Contact forces on a line: energy bounds for AAB, ABB and AABB with masses 1 : 1

Particles on a continuous line, at zero total momentum, have H = Σpᵢ²/2mᵢ − Σgᵢⱼ δ(xᵢ − xⱼ), with ħ = 1, masses m_A = 1 and m_B = 1, and couplings g_AA = 2, g_AB = 1 and g_BB = 0. Like particles are bosons. Bound the bottom E of the spectrum of AAB, ABB and AABB, and test its stability.

Bounds given as decimals are rounded outwards (lower ones down, upper ones up), and decimal values of ε down. Percentages come from the printed numbers.

Pairs. If the kinetic energy is shared out as Σaᵢⱼpᵢⱼ², with pᵢⱼ conjugate to xᵢ − xⱼ, each attractive pair contributes at least −g²/4a. With μ the reduced mass, the naive a = 1/[2μ(N − 1)], for N particles, drops the pairs' overall motion, and Hall and Post's a = (mᵢ + mⱼ)/(2μΣm) does not. Their optimized version also mixes spectators' momenta into each pᵢⱼ (particles are numbered alphabetically). Percentages are gaps to the best upper bound, relative to its size.
For AAB, the attractive pairs AA and AB get a = (1/2, 1/2) and E ≥ −2 + 2 × (−1/2) = −3 (60%), or a = (2/3, 2/3) and E ≥ −3/2 + 2 × (−3/8) = −9/4 (20%). With p₁₂ = (p₁ − p₂)/2 and p₁₃ = (p₁ − p₃)/2 + (1/6)p₂, the shares can be a = (0.8800, 0.5400), rounded down, and E ≥ −2.063 (9.8%).
For ABB, the attractive pairs AB get a = 1/2 and E ≥ 2 × (−1/2) = −1 (93%), or a = 2/3 and E ≥ 2 × (−3/8) = −3/4 (44%). With p₁₂ = (p₁ − p₂)/2 + (19/82)p₃, the shares can be a = 0.9325, rounded down, and E ≥ −0.5362 (3.3%).
For AABB, the attractive pairs AA and AB get a = (1/3, 1/3) and E ≥ −3 + 4 × (−3/4) = −6 (113%), or a = (1/2, 1/2) and E ≥ −2 + 4 × (−1/2) = −4 (42%). With p₁₂ = (p₁ − p₂)/2 and p₁₃ = (p₁ − p₃)/2 + (19/100)p₂ + (1/5)p₄, the shares can be a = (0.8038, 0.5101), rounded down, and E ≥ −3.205 (14%).

Orderings. Cut space into the orderings of the particles, and split each contact's g into shares y and y′ for the two orderings that meet there. In one ordering, give the particles numbers u that step up by y from left to right. Completing the squares |∂ᵢΨ + 2mᵢuᵢΨ|², with Σmu shifted to 0, absorbs those shares and leaves the energy ε = −2[Σmu² − (Σmu)²/Σm], so E ≥ min ε. One choice is y = g/2. Another is Barta's, 2mᵢuᵢ = −∂ᵢ ln ψ for ψ = exp(−Σκᵢⱼ|xᵢ − xⱼ|) with κ = μg, and then ε is ψ's local energy. Mirror images are counted together.
For AAB, κ = 1 (AA) and 1/2 (AB).
ordering | ε for y = g/2 | 2mu from ψ | its ε
AAB | −7/3 | −3/2, 1/2, 1 | −7/4
ABA | −1 | −3/2, 0, 3/2 | −9/4
Halving is limited by AAB, where u = (0, 1, 3/2) and E ≥ −2[13/4 − (5/2)²/3] = −7/3 (24%). Barta's choice is limited by ABA, and gives E ≥ −9/4 (20%).
For ABB, κ = 1/2 (AB) and 0 (BB).
ordering | ε for y = g/2 | 2mu from ψ | its ε
ABB | −1/3 | −1, 1/2, 1/2 | −3/4
BAB | −1 | −1/2, 0, 1/2 | −1/4
Halving is limited by BAB, where u = (0, 1/2, 1) and E ≥ −2[5/4 − (3/2)²/3] = −1 (93%). Barta's choice is limited by ABB, and gives E ≥ −3/4 (44%).
For AABB, κ = 1 (AA), 1/2 (AB) and 0 (BB).
ordering | ε for y = g/2 | 2mu from ψ | its ε
AABB | −3 | −2, 0, 1, 1 | −3
ABAB | −5/2 | −2, 0, 1, 1 | −3
ABBA | −1 | −2, 0, 0, 2 | −4
BAAB | −5 | −1, −1, 1, 1 | −2
Halving is limited by BAAB, where u = (0, 1/2, 3/2, 2) and E ≥ −2[13/2 − 4²/4] = −5 (78%). Barta's choice is limited by ABBA, and gives E ≥ −4 (42%).

Best shares. Maximizing min ε, with y + y′ ≥ g at each contact, is a convex problem, whose solution is rounded here. The last column compares its multipliers with the orderings' probabilities in the best one-term trial state, each rounded so that they add up to 1. For AAB:
ordering | y | ε | probability
AAB | 1, 0.314 | −1.884 | 0.717 / 0.732
ABA | 0.686, 0.686 | −1.883 | 0.283 / 0.268
So E ≥ −1.884, and with six decimals in y, E ≥ −1.8832 (0.21%, 0.05 s).
For ABB:
ordering | y | ε | probability
ABB | 0.634, 0 | −0.5360 | 0.634 / 0.558
BAB | 0.366, 0.366 | −0.5359 | 0.366 / 0.442
So E ≥ −0.5360, and with six decimals in y, E ≥ −0.5359 (3.2%, 0.01 s).
For AABB:
ordering | y | ε | probability
AABB | 1, 0.458, 0 | −2.836 | 0.346 / 0.332
ABAB | 0.823, 0.542, 0.158 | −2.835 | 0.321 / 0.317
ABBA | 0.842, 0, 0.842 | −2.836 | 0.113 / 0.100
BAAB | 0.177, 1, 0.177 | −2.834 | 0.220 / 0.251
So E ≥ −2.836, and with six decimals in y, E ≥ −2.835 (0.82%, 0.03 s).

Upper bounds. The state exp(−Σ c × gap between neighbours) is continuous if each rate c depends only on the two groups that the gap separates, and an ordering then has weight Π1/c, as does its mirror image.
For AAB, ψ has c = 3/2 (A|AB) and 1 (B|AA), and the weighted mean of its ε gives E ≤ −15/8. Rates (1.5, 1.1) give −1.8768, and a sum of six such terms gives −1.8792 (0.1 s).
For ABB, ψ has c = 1 (A|BB) and 1/2 (B|AB), and the weighted mean of its ε gives E ≤ −1/2. Rates (0.92, 0.58) give −0.5153, and a sum of six such terms gives −0.5193 (0.3 s).
For AABB, ψ has c = 2 (A|ABB), 1 (B|AAB), 2 (AA|BB) and 2 (AB|AB), and the weighted mean of its ε gives E ≤ −36/13. Rates (1.9, 1.2, 2, 2.1) give −2.799, and a sum of six such terms gives −2.812 (1.5 s).

Result. The same method bounds the fragments, whose energies are the break-up thresholds. For AAB, −1.8832 ≤ E ≤ −1.8792. The thresholds obey E(AA) ≥ −1 and E(AB) ≥ −1/4, so AAB is stable by at least 0.87. For ABB, −0.5359 ≤ E ≤ −0.5193. The thresholds obey E(AB) ≥ −1/4 and E(BB) ≥ 0, so ABB is stable by at least 0.26. For AABB, −2.835 ≤ E ≤ −2.812. The thresholds obey E(AAB) ≥ −1.884, E(BB) + E(AA) ≥ −1.000, E(ABB) ≥ −0.536 and E(AB) + E(AB) ≥ −0.500, so AABB is stable by at least 0.92.